How a Zeeman field on C2 polarizes the rest of 1,3,5-triazine

1,3,5-Triazine, C₃H₃N₃, is the planar ring N–CH–N–CH–N–CH, numbered 1 to 6 in that order. The ring atoms lie on a circle in the yz plane, with z pointing from its centre to N1 and numbers increasing from +z towards +y, and outside bonds are radial. Its bonds, and their symmetric copies, are N1–C2 = 1.33 and C–H = 1.09 Å. Ĥ is the Coulomb Hamiltonian of 6 π electrons (36 more are frozen) in 6 orbitals: π₁² π₂² π₃² of Hartree–Fock (RHF) in cc-pVDZ, and the 3 virtual π combinations closest to the STO-3G space. Its rounded integrals define a finite-basis problem, not the continuum one. Energies are in Eh, with totals counted from E(RHF) = −278.705 Eh. The Fock levels are π₁ −0.603, π₂ −0.428, π₃ −0.428, π₄ 0.182, π₅ 0.182 and π₆ 0.414. Percentages are uncertified weights of vectors in excitations i → a of the RHF determinant (only the largest are listed).

ψ is the lowest of 95 ¹A₁ states (in C₂v), with energy E₀. Let O_b be the π spin S_z on atom b, in Löwdin-orthogonalized projections of the valence STO-3G functions. Adding −εO_a to Ĥ, where a is C2, changes ⟨O_b⟩ by εR_b to first order. Bound R_b, first when b is C4. Bounds are rounded outwards. Widths are taken from the printed bounds; other table entries, intermediate steps and diagnostics use unrounded values.

As an exception, the self-response's ratio to the uncoupled one comes from the printed numbers. Its range is rounded outwards.

R_b = 2⟨f|K⁻¹|g⟩, where K = Ĥ − E₀, and f and g are O_aψ and O_bψ, both triplets. An untimed diagonalization, then verified, supplies ψ and the gap in K ⪰ Δ for each symmetry in which f has a part:
symmetry | states | lowest state | Δ | f consists of | ‖f‖ | ‖g‖ | ⟨f, g⟩
³A₁ | 93 | 43% π₂ → π₄ | 0.195 | 46% π₂ → π₄ and 20% π₁ → π₆ | 0.2945 | 0.3959 | 0.0167
³B₂ | 96 | 41% π₃ → π₄ | 0.253 | 36% π₁ → π₄ and 27% π₂ → π₆ | 0.2646 | 0 | 0

For any x and y, with residuals r = f − Kx and s = g − Ky, J = ⟨f, y⟩ + ⟨x, s⟩ is off by ⟨r|K⁻¹|s⟩. As ‖2K⁻¹ − 1/Δ‖ ≤ 1/Δ, R_b lies in 2J + (⟨r, s⟩ ± ‖r‖‖s‖)/Δ, summed over symmetries (Barnsley–Robinson). With x = y = 0 this is (0.01672 ± 0.2945×0.3959)/0.195 ≈ [−0.52, 0.69]. Taking x = f/ω, with f's mean excitation energy ω = 0.271 and 0.339, and y likewise, gives 0.2388 + (0.01041 ± 0.1541×0.1706)/0.195 ≈ [0.15, 0.43]. Later rows make J stationary in larger spaces: the span of O_cψ over all atoms c, or excitations of the determinant. Widths are relative to the uncertified R_b = 0.303.
x and y | dimension | ms | 2J | centre shift | ± | R_b | relative width | R_a
x = y = 0 | 0 | 1 | 0 | 0.086 | 0.598 | [−0.52, 0.69] | 399% | [0.00, 1.45]
x ∝ f, y ∝ g | 2 | 1 | 0.239 | 0.053 | 0.135 | [0.15, 0.43] | 92% | [1.05, 1.35]
span of all O_cψ | 5 | 2 | 0.233 | 0.098 | 0.136 | [0.19, 0.47] | 92% | [1.07, 1.37]
singles | 9 | 1 | 0.211 | 0.212 | 0.552 | [−0.13, 0.98] | 366% | [0.80, 2.07]
up to doubles | 54 | 1 | 0.179 | 0.257 | 0.513 | [−0.08, 0.95] | 340% | [0.92, 2.06]
up to triples | 135 | 2 | 0.301 | 0.016 | 0.056 | [0.26, 0.38] | 40% | [1.16, 1.30]
up to quadruples | 180 | 2 | 0.299 | 0.0221 | 0.0291 | [0.292, 0.351] | 19% | [1.171, 1.233]

Pooling the symmetries, with one gap and total norms, would make the doubles' interval 1.2 times as wide. The 5 vectors made from the correlated ψ give an interval 3.7 times narrower than the 54 excitations of the determinant.

For all atoms, beside the uncertified sum over uncoupled RHF orbitals:
b | bonds from C2 | ⟨f, g⟩ | uncoupled | x ∝ f, y ∝ g | span of all O_cψ | up to quadruples | first of all the trial spaces to fix the sign
C2 | 0 | 0.1567 | 0.336 | [1.05, 1.35] | [1.07, 1.37] | [1.171, 1.233] | x ∝ f, y ∝ g
N1, N3 | 1 | −0.0808 | −0.137 | [−0.83, −0.53] | [−0.85, −0.55] | [−0.715, −0.652] | x ∝ f, y ∝ g
C4, C6 | 2 | 0.0167 | 0.002 | [0.15, 0.47] | [0.19, 0.49] | [0.291, 0.353] | x ∝ f, y ∝ g
N5 | 3 | −0.0286 | −0.067 | [−0.61, −0.31] | [−0.64, −0.34] | [−0.509, −0.446] | x ∝ f, y ∝ g

The signs provably alternate with the number of bonds. By the best bounds on R_a, the self-response is 3.48 to 3.67 times the uncoupled one.